Ground state of a quantum graph with one independent loop and eight Dirichlet ends

The wires are AB, AC, AD, CE, CF, DG, EG, EH, FI, GJ, IK, KL, LM, DO, EO, FO, HO, HO, IO, KO, LO of length 1. On each, the Hamiltonian is −d²/dx². At an end marked O, ψ = 0. At the vertices A to M, ψ is continuous and its outgoing slopes add up to zero. Bound the lowest level λ₁.

Bounds are rounded outwards (lower ones down, upper ones up), and the tabulated energies are rounded up. Gaps come from the printed bounds.

The total length is 21, and cutting AB, GJ or LM would isolate a part from O, so rearrangement onto an interval with one free end gives λ₁ ≥ π²/1764 ≥ 0.00559.

The torsion function w solves −w″ = 1. Its vertex values, named after the vertices, obey Σ(own − neighbour's)/ℓ = Σℓ/2, summed over a vertex's wires, of lengths ℓ:

6A − 2B − 2C − 2D = 3
−2A + 2B = 1
−2A + 6C − 2E − 2F = 3
−2A + 6D − 2G = 3
−C + 4E − G − H = 2
−2C + 6F − 2I = 3
−2D − 2E + 6G − 2J = 3
−2E + 6H = 3
−2F + 6I − 2K = 3
−2G + 2J = 1
−2I + 6K − 2L = 3
−2K + 6L − 2M = 3
−2L + 2M = 1

So (A, B, C, D, E, F, G, H, I, J, K, L, M) = (2758, 3059, 2266, 2046, 1704, 1433, 2477, 869, 1130, 2778, 1054, 1129, 1430)/602.

wire | ℓ | w, with x from the first end | maximum | ∫w | ∫w²
AB | 1 | 197/43 + x − x²/2 | 5.0814 at B | 4.9147 | 24.18
AC | 1 | 197/43 − 191x/602 − x²/2 | 197/43 at A | 4.2561 | 18.17
AD | 1 | 197/43 − 411x/602 − x²/2 | 197/43 at A | 4.0734 | 16.71
CE | 1 | 1133/301 − 261x/602 − x²/2 | 3.764 at C | 3.3807 | 11.50
CF | 1 | 1133/301 − 38x/43 − x²/2 | 3.764 at C | 3.1556 | 10.12
DG | 1 | 1023/301 + 366x/301 − x²/2 | 4.115 at G | 3.8400 | 14.79
EG | 1 | 852/301 + 537x/301 − x²/2 | 4.115 at G | 3.5559 | 12.78
EH | 1 | 852/301 − 267x/301 − x²/2 | 2.831 at E | 2.2204 | 5.09
FI | 1 | 1433/602 − x/301 − x²/2 | 2.380 at F | 2.2121 | 4.92
GJ | 1 | 2477/602 + x − x²/2 | 4.615 at J | 4.4480 | 19.81
IK | 1 | 565/301 + 225x/602 − x²/2 | 1.947 at x = 225/602 | 1.8973 | 3.60
KL | 1 | 527/301 + 188x/301 − x²/2 | 1.946 at x = 188/301 | 1.8965 | 3.60
LM | 1 | 1129/602 + x − x²/2 | 2.375 at M | 2.2087 | 4.90
DO | 1 | 1023/301 − 1745x/602 − x²/2 | 3.399 at D | 1.7827 | 4.14
EO | 1 | 852/301 − 1403x/602 − x²/2 | 2.831 at E | 1.4986 | 2.91
FO | 1 | 1433/602 − 566x/301 − x²/2 | 2.380 at F | 1.2735 | 2.10
HO | 1 | 869/602 − 284x/301 − x²/2 | 1.444 at H | 0.8051 | 0.82
HO | 1 | 869/602 − 284x/301 − x²/2 | 1.444 at H | 0.8051 | 0.82
IO | 1 | 565/301 − 829x/602 − x²/2 | 1.877 at I | 1.0219 | 1.34
KO | 1 | 527/301 − 753x/602 − x²/2 | 1.751 at K | 0.9587 | 1.18
LO | 1 | 1129/602 − 414x/301 − x²/2 | 1.875 at L | 1.0210 | 1.34

For a positive function, the least value of −w″/w is a lower bound (Barta), so λ₁ ≥ 1/max w ≥ 0.1967. As a trial state, w gives λ₁ ≤ ∫w/∫w² ≈ 51.226/164.82, at most 0.3108.

Grounding one more vertex (ψ = 0 there) gives a lowest level of at most λ₂. The new torsion function peaks at 3.102 for A, 3.813 for B, 3.274 for C, 2.762 for D, 3.729 for E, 4.266 for F, 3.590 for G, 4.830 for H, 4.823 for I, 4.321 for J, 4.989 for K, 5.043 for L and 5.063 for M. With D grounded it has A = 1755/776, B = 2143/776, C = 979/388, E = 369/194, F = 1479/776, G = 757/388, H = 110/97, I = 1315/776, J = 951/388, K = 651/388, L = 1427/776, M = 1815/776 and peaks at B, so Barta gives λ₂ ≥ 0.362.

The energy of w is 51.226/164.82 ≈ 0.3108, and its variance is 21/164.82 − 0.3108² ≈ 0.0308. Temple's bound is 0.3108 − 0.0308/(0.362 − 0.3108), which leaves nothing. Each further step solves −v″ = w and replaces w by v. The table gives its energy and variance, and Temple's bound both with λ₂ ≥ 0.362 and with λ₂ ≥ 0.625, which an exact count of levels proves.

step | upper | variance | lower, with 0.362 | with 0.625 | smaller gap/upper | time so far
1 | 0.3108 | 0.0308 | no bound | 0.2127 | 32% | <1 ms
2 | 0.2845 | 0.00202 | 0.2584 | 0.2785 | 2.1% | 3 ms
3 | 0.28031 | 0.00035 | 0.2760 | 0.2792 | 0.40% | 6 ms
4 | 0.279523 | 6.71×10⁻⁵ | 0.27870 | 0.27932 | 0.073% | 9 ms